Choosing moments to bound the energy of a sawtooth ring of 3 triangles in the attractive Hubbard model

The six sites have one orbital each, and the nine bonds are 1–2–3, 1–3, 1–4, 1–5, 2–4, 2–6, 3–5 and 3–6. The Hamiltonian is H = −t Σ hᵢⱼ + U Σ nᵢ↑nᵢ↓, where hᵢⱼ = Σσ (c†ᵢσ cⱼσ + h.c.) hops along a bond. Here t = −1 and U = −4, so energies are in units of |t|.

E₀ is the lowest energy of this finite lattice model with eight electrons. Which of 10 families of constraints raise a lower bound on it most cheaply?

Bounds are rounded outwards (lower ones down, upper ones up). Unless stated otherwise, gaps and percentages come from the printed numbers.

The one-electron levels are −1.618 (twice), −1.236, 0.618 (twice) and 3.236, so eight free electrons leave an open shell, with two in the two orbitals at 0.618, at a total of −7.71. With the interaction, the best determinant found gives E₀ ≤ −19.591157, and a numerical eigenvector of spin 0 over 225 determinants gives E₀ ≤ −20.309740. Their difference, 0.718583, serves as the correlation energy.

A ground state makes the matrix ⟨A†B⟩ positive semidefinite for A, B in any list of operators, and has ⟨A†(Σnᵢ − 8)⟩ = 0, so the least ⟨H⟩ under these conditions is a lower bound. The first list has 1, cᵢσ, nᵢ, nᵢ↑nᵢ↓, cᵢ↑cᵢ↓, the spins Sᵢ and their adjoints. Averaging over spin rotations and the six permutations of the sites that preserve H leaves 30 unknown moments, and the bound is −23.708206, which up to rounding is the free value plus U for four pairs. No state has the optimal moments found. They make site 1 empty, single and double with probabilities p₀ = 0.333, p₁ = 0.000 and p₂ = 0.667, for which Cauchy–Schwarz limits √(⟨h₁₂⟩² + ⟨h₁₃⟩² + ⟨h₁₄⟩² + ⟨h₁₅⟩²) to √(8p₁)(√p₀ + √p₂) = 0.00, yet they have √(0.781² + 0.781² + 0.894² + 0.894²) = 1.68.

At site 1 the equations of motion are
  [c₁↑, H] = c₂↑ + c₃↑ + c₄↑ + c₅↑ − 4n₁↓c₁↑,
  [n₁↓c₁↑, H] = −4n₁↓c₁↑ + (n₁↓c₂↑ − S⁻₁c₂↓ + c†₂↓c₁↑c₁↓) + (n₁↓c₃↑ − S⁻₁c₃↓ + c†₃↓c₁↑c₁↓) + (n₁↓c₄↑ − S⁻₁c₄↓ + c†₄↓c₁↑c₁↓) + (n₁↓c₅↑ − S⁻₁c₅↓ + c†₅↓c₁↑c₁↓).
They suggest some of these 10 candidates, each taken together with adjoints, spin-rotated images and i ↔ j:
- Hubbard operators: nᵢ↓cᵢ↑ on the 6 sites
- spin-flip hops: c†ᵢ↑cⱼ↓ on the 9 bonds
- triplet pairs: cᵢ↑cⱼ↑ on the 9 bonds
- spin-dressed electrons: Sᶻᵢcⱼ↑ + S⁻ᵢcⱼ↓ on the 9 bonds
- charge-dressed electrons: nᵢcⱼ↑ on the 9 bonds
- pair-dressed holes: c†ⱼ↓cᵢ↑cᵢ↓ on the 9 bonds
- exchange operators: Sᵢ·Sⱼ on the 9 bonds
- assisted hops: Σσ (nᵢ,−σ − ½)c†ᵢσ cⱼσ on the 9 bonds
- distant hops: c†ᵢσ cₖσ′ on the 6 pairs i, k two bonds apart
- four-site density matrices: ρ ⪰ 0 on the 12 connected sets of four

Each round tries every candidate left. The table gives the share of the remaining gap that it closes, and in brackets the moments that it adds. Of those that close at least 2% and a third of the round's largest share, the best per added moment is kept. A row ends when its family is kept. We stop after four rounds. Figures for sets whose bounds aren't printed use unrounded values.

candidate | round 1 | round 2 | round 3 | round 4
Hubbard operators | 84% (10)
spin-flip hops | 52% (26) | 0% (23) | 1% (0) | 0% (0)
triplet pairs | 0% (8) | 0% (8) | 0% (0) | 0% (0)
spin-dressed electrons | 54% (43) | 11% (46) | 62% (0)
charge-dressed electrons | 0% (42) | 29% (45) | 48% (0) | 48% (0)
pair-dressed holes | 0% (39) | 13% (48) | 16% (0) | 33% (0)
exchange operators | 0% (19) | 0% (19) | 8% (0) | 27% (0)
assisted hops | 58% (90) | 0% (83) | 15% (0) | 42% (0)
distant hops | 0.3% (28) | 0% (25) | 14% (6) | 24% (6)
four-site density matrices | 91% (1518) | 98% (1508)

round | added | moments | largest block | seconds for the kept set | E₀ ≥ | gap/correlation energy
1 | Hubbard operators | 40 | 8 | 0.02 | −20.864879 | 77%
2 | four-site density matrices | 1548 | 20 | 5.6 | −20.320171 | 1.5%
3 | spin-dressed electrons | 1548 | 20 | 5.3 | −20.313752 | 0.56%
4 | charge-dressed electrons | 1548 | 26 | 5.2 | −20.311825 | 0.29%

The charge-dressed electrons work together with the Hubbard operators: they raise the bound by under 0.001 in round 1, but by 0.163 in round 2. Once the Hubbard operators are in, the gain from four-site density matrices falls from 3.105 to 0.544708. Leaving one family out of the final set multiplies its gap by 71 (Hubbard operators), 142 (four-site density matrices), 2.6 (spin-dressed electrons) and 1.92 (charge-dressed electrons).

Here are some uncertified moments of the optima found, beside the symmetry-averaged trial state's. Spin correlations are left out where the energy needn't fix them yet.

moment | round 1 | round 2 | round 4 | trial state
⟨n₁⟩ | 1.336 | 1.347 | 1.346 | 1.347
⟨n₄⟩ | 1.330 | 1.320 | 1.320 | 1.319
⟨n₁↑n₁↓⟩ | 0.547 | 0.549 | 0.549 | 0.549
⟨n₄↑n₄↓⟩ | 0.601 | 0.584 | 0.584 | 0.584
⟨h₁₂⟩ | −0.756 | −0.730 | −0.731 | −0.732
⟨h₁₄⟩ | −0.803 | −0.755 | −0.753 | −0.753
⟨S₁·S₂⟩ | – | −0.042 | −0.042 | −0.042
⟨S₁·S₄⟩ | – | −0.047 | −0.046 | −0.046

The mean occupations per one-electron orbital, each rounded on its own, are:

level | round 1 | round 2 | round 4 | trial state
−1.618 | 1.951 | 1.911 | 1.911 | 1.911
−1.236 | 1.883 | 1.861 | 1.857 | 1.858
0.618 | 1.071 | 1.094 | 1.097 | 1.096
3.236 | 0.072 | 0.129 | 0.127 | 0.128

With the multipliers checked in interval arithmetic, the families kept give −20.311825 ≤ E₀ ≤ −20.309740. For other values of U, here is the bracket with the first list and Hubbard operators, and the share of it that one more family closes.

U | −8 | −2 | 1 | 2 | 4 | 8 | 16
E₀ ≤ | −34.615 | −13.742 | −5.279 | −2.920 | 1.622 | 10.261 | 26.808
E₀ ≥ | −35.183 | −14.131 | −5.516 | −3.347 | 0.915 | 9.242 | 25.535
spin-flip hops | 0% | 0% | 0% | 0% | 0% | 0% | 0%
triplet pairs | 0% | 0% | 0% | 0% | 0% | 0% | 0%
spin-dressed electrons | 6% | 22% | 78% | 75% | 72% | 70% | 69%
charge-dressed electrons | 32% | 29% | 29% | 30% | 33% | 39% | 44%
pair-dressed holes | 14% | 13% | 23% | 22% | 20% | 16% | 10%
exchange operators | 0% | 0% | 0% | 0% | 0% | 0% | 0%
assisted hops | 0% | 0% | 10% | 12% | 16% | 25% | 37%
distant hops | 0% | 0% | 1% | 0.1% | 0.2% | 0.2% | 0.1%
four-site density matrices | 98% | 98% | 99% | 99% | 99% | 99% | 99%